Building Bazley's bound for ¹A₁, ³A₁ and ³E₁ in HeH₅⁵⁺ (pentagonal pyramid, R = 2 bohr)

Two electrons move in the continuum around fixed nuclei: He is the apex of a pentagonal pyramid with every edge R, and H(1), H(2), H(3), H(4) and H(5) go round its base, where R = 2. In atomic units Ĥ = h₁ + h₂ + 1/r₁₂, with h = −∇²/2 − 2/r_He − 1/r_H(1) − 1/r_H(2) − 1/r_H(3) − 1/r_H(4) − 1/r_H(5). Energies omit the nuclear repulsion, 5·1/2 + 5·2/2 + 5·1/3.236 ≈ 9.045. The point group is C5v, with He at (0, 0, 0.75) and H(1) at (1.70, 0, −0.30) and the others placed by symmetry. In each of the sectors ¹A₁ (totally symmetric), ³A₁ and ³E₁ (transforming like x), the levels are E₀ ≤ E₁ ≤ …, with each multiplet counted once. Which configurations carry the lower bound on E₀?

Bounds are rounded outwards (lower ones down, upper ones up). Gaps and percentages come from the printed numbers.

The states of h below −1.18 are counted by the eigenvalues above 1 of its Birman–Schwinger kernel. Expanding that in 1710 Sturmians, with a bound on the rest, shows that eigenvalue number 27 is at most 0.983, so there are only 26: 8×a₁ + 5×e₁ + 4×e₂. Gaussian orbitals |i⟩ approximate those, and 3×a₁ + 2×e₁ + 2×e₂ more, marked °, allow for correlation. Bounds on their residuals prove h ≥ Σ eᵢ|i⟩⟨i| − 1.18(1 − P), where P projects on all 37. These are the main ones used below, with their radius about the centre of charge, their mean inverse distance from each kind of centre (which shows where they sit) and their e:

orbital | √⟨r²⟩ | ⟨1/r_He⟩ | ⟨1/r_H(1)⟩ | e
1a₁ | 1.07 | 1.91 | 0.52 | −4.557
2a₁ | 1.66 | 0.88 | 0.59 | −3.216
1e₁ | 1.76 | 0.62 | 0.60 | −3.141
1e₂ | 2.12 | 0.49 | 0.60 | −2.427
3a₁ | 2.1 | 0.65 | 0.46 | −2.403
2e₁ | 2.2 | 0.60 | 0.45 | −2.079
4a₁ | 2.4 | 0.52 | 0.42 | −1.993
5a₁ | 2.8 | 0.60 | 0.39 | −1.782
3e₁ | 3.1 | 0.43 | 0.38 | −1.722
9a₁° | 2.6 | 1.10 | 0.50 | −1.036
6e₁° | 2.6 | 0.56 | 0.50 | −1.011

Without repulsion a configuration has its bare energy, the sum of its e. A state with an electron outside P is only known to lie above −4.557 − 1.18 = −5.737, a ceiling on every bound from these orbitals. Bazley's projection restores part of the repulsion: by Cauchy–Schwarz, 1/r₁₂ is at least the operator that is (Q r₁₂ Q)⁻¹ on a set Q of configurations and 0 elsewhere, so that replacement lowers every level. A bound is set either by an eigenvalue of the matrix inside Q or by something left outside. Q starts from the lowest configuration. Each later step adds the lowest one outside if that holds the bound down, and otherwise the one that gains most at that step. The first few give a certificate: with their bare energies D on a diagonal and a rounded matrix M ≥ Q r₁₂ Q, completing squares in D + M⁻¹ − x leaves as many negative ones as there are eigenvalues below x. That is done with the exact M⁻¹ and shown rounded, without terms under 0.0005, and rounding M and x can leave it a little below the table's row for the same configurations. The conclusions use each table's last row, and not these short certificates.

¹A₁ has 11·12/2 (a₁⊗a₁) + 7·8/2 (e₁⊗e₁) + 6·7/2 (e₂⊗e₂) = 115 configurations. From above, 128 correlated Gaussians give −8.0749, which leaves 1.0391 to recover from bare (1a₁)².

added to Q | its bare energy | bound set by | E₀ ≥ | recovered
(1a₁)² | −4.557 − 4.557 = −9.114 | Q's matrix | −8.242 | 83.9%
1a₁ 2a₁ | −4.557 − 3.216 = −7.773 | Q's matrix | −8.218 | 86.2%
1a₁ 3a₁ | −4.557 − 2.403 = −6.960 | Q's matrix | −8.206 | 87.4%
1a₁ 5a₁ | −4.557 − 1.782 = −6.339 | Q's matrix | −8.200 | 88.0%
1a₁ 9a₁° | −4.557 − 1.036 = −5.593 | Q's matrix | −8.192 | 88.7%
(2a₁)² | −3.216 − 3.216 = −6.432 | Q's matrix | −8.187 | 89.2%
(1e₁)² | −3.141 − 3.141 = −6.282 | Q's matrix | −8.181 | 89.8%
all 115 |  | Q's matrix | −8.132 | 94.5%

For the first three, with x = −8.207:

rows of M | rows of M⁻¹, to four decimals | diagonal of D + M⁻¹ − x
1.147  −0.349  −0.227 | 0.9431  0.1761  0.0892 | 0.0361
−0.349  1.776  0.184 | 0.1761  0.6013  −0.0347 | 1.0353
−0.227  0.184  2.036 | 0.0892  −0.0347  0.5042 | 1.7512

The quadratic form is about 1.751(v₃ + 0.051v₁ − 0.020v₂)² + 1.035(v₂ + 0.172v₁)² + 0.0010v₁². Outside Q nothing is below 1a₁ 4a₁ at −6.550, so E₀ ≥ −8.207, against the table's −8.206.

³A₁ has 11·10/2 (a₁⊗a₁) + 7·6/2 (e₁⊗e₁) + 6·5/2 (e₂⊗e₂) = 91 configurations. From above, 128 correlated Gaussians give −7.2297, which leaves 0.5433 to recover from bare 1a₁ 2a₁.

added to Q | its bare energy | bound set by | E₀ ≥ | recovered
1a₁ 2a₁ | −4.557 − 3.216 = −7.773 | Q's matrix | −7.279 | 90.9%
1a₁ 5a₁ | −4.557 − 1.782 = −6.339 | Q's matrix | −7.271 | 92.4%
1a₁ 4a₁ | −4.557 − 1.993 = −6.550 | Q's matrix | −7.267 | 93.1%
1e₁ 2e₁ | −3.141 − 2.079 = −5.220 | Q's matrix | −7.264 | 93.7%
2a₁ 4a₁ | −3.216 − 1.993 = −5.209 | Q's matrix | −7.261 | 94.2%
1a₁ 9a₁° | −4.557 − 1.036 = −5.593 | Q's matrix | −7.259 | 94.6%
2a₁ 3a₁ | −3.216 − 2.403 = −5.619 | Q's matrix | −7.257 | 95.0%
all 91 |  | Q's matrix | −7.240 | 98.1%

For the first three, with x = −7.272:

rows of M | rows of M⁻¹, to four decimals | diagonal of D + M⁻¹ − x
2.04  −0.35  −0.26 | 0.5063  0.0597  0.0459 | 0.0053
−0.35  2.79  0.23 | 0.0597  0.3681  −0.0269 | 1.3011
−0.26  0.23  2.57 | 0.0459  −0.0269  0.3962 | 1.1182

The quadratic form is about 1.301(v₂ + 0.046v₁ − 0.021v₃)² + 1.118(v₃ + 0.042v₁)² + 0.0006v₁². Outside Q nothing is below 1a₁ 3a₁ at −6.960, so E₀ ≥ −7.272, against the table's −7.267.

³E₁ has 11·7 (a₁⊗e₁) + 7·6 (e₁⊗e₂) + 6·5/2 (e₂⊗e₂) = 134 configurations. From above, 128 correlated Gaussians give −7.1639, which leaves 0.5341 to recover from bare 1a₁ 1e₁.

added to Q | its bare energy | bound set by | E₀ ≥ | recovered
1a₁ 1e₁ | −4.557 − 3.141 = −7.698 | Q's matrix | −7.214 | 90.6%
1a₁ 3e₁ | −4.557 − 1.722 = −6.279 | Q's matrix | −7.206 | 92.1%
1e₁ 3a₁ | −3.141 − 2.403 = −5.544 | Q's matrix | −7.201 | 93.1%
1a₁ 2e₁ | −4.557 − 2.079 = −6.636 | Q's matrix | −7.197 | 93.8%
1e₁ 1e₂ | −3.141 − 2.427 = −5.568 | Q's matrix | −7.195 | 94.2%
2a₁ 2e₁ | −3.216 − 2.079 = −5.295 | Q's matrix | −7.192 | 94.7%
1a₁ 6e₁° | −4.557 − 1.011 = −5.568 | Q's matrix | −7.189 | 95.3%
all 134 |  | Q's matrix | −7.174 | 98.1%

For the first three, with x = −7.203:

rows of M | rows of M⁻¹, to four decimals | diagonal of D + M⁻¹ − x
2.07  −0.36  −0.28 | 0.4999  0.0582  0.0491 | 0.0049
−0.36  3.00  0.11 | 0.0582  0.3406  −0.0078 | 1.2646
−0.28  0.11  2.72 | 0.0491  −0.0078  0.3730 | 2.0320

The quadratic form is about 2.032(v₃ + 0.024v₁ − 0.004v₂)² + 1.265(v₂ + 0.046v₁)² + 0.0010v₁². Outside Q nothing is below 1a₁ 2e₁ at −6.636, so E₀ ≥ −7.203, against the table's −7.201.

Taking out of the full Q every configuration with an orbital of one symmetry lowers the bounds by:

orbitals | ¹A₁ | ³A₁ | ³E₁
a₁ | 0.982 (to bare (1a₁)²) | 0.533 (to bare 1a₁ 2a₁) | 0.524 (to bare 1a₁ 1e₁)
e₁ | 0.025 | 0.008 | 0.524 (to bare 1a₁ 1e₁)
e₂ | 0.001 | under 0.001 | 0.006

The full bounds took 33 s. In the vector that attains each (uncertified), the slack comes from the projected repulsion and from replacing h by e. Those two parts reach from the unrounded bound up to that vector's own true energy, and so need not add up to the gap to the Gaussians' upper bound. That gap is also given relative to the ionization energy (the ion's ground energy, from a separate trial function, less this level's upper bound: −4.555 + 8.074 = 3.519 for ¹A₁, −4.555 + 7.229 = 2.674 for ³A₁, −4.555 + 7.163 = 2.608 for ³E₁).

sector | leading weights | true − projected repulsion | ⟨h₁ + h₂⟩ − bare | gap
¹A₁ | (1a₁)² 0.943, 1a₁ 2a₁ 0.043, 1a₁ 3a₁ 0.0056 | 0.9546 − 0.8892 = 0.0654 | 0.0043 | 0.0571 (1.6%)
³A₁ | 1a₁ 2a₁ 0.989, 1a₁ 5a₁ 0.0035, 1a₁ 4a₁ 0.0028 | 0.5245 − 0.5169 = 0.0076 | 0.0037 | 0.0103 (0.39%)
³E₁ | 1a₁ 1e₁ 0.989, 1a₁ 2e₁ 0.0037, 1a₁ 3e₁ 0.0033 | 0.5151 − 0.5074 = 0.0077 | 0.0030 | 0.0101 (0.39%)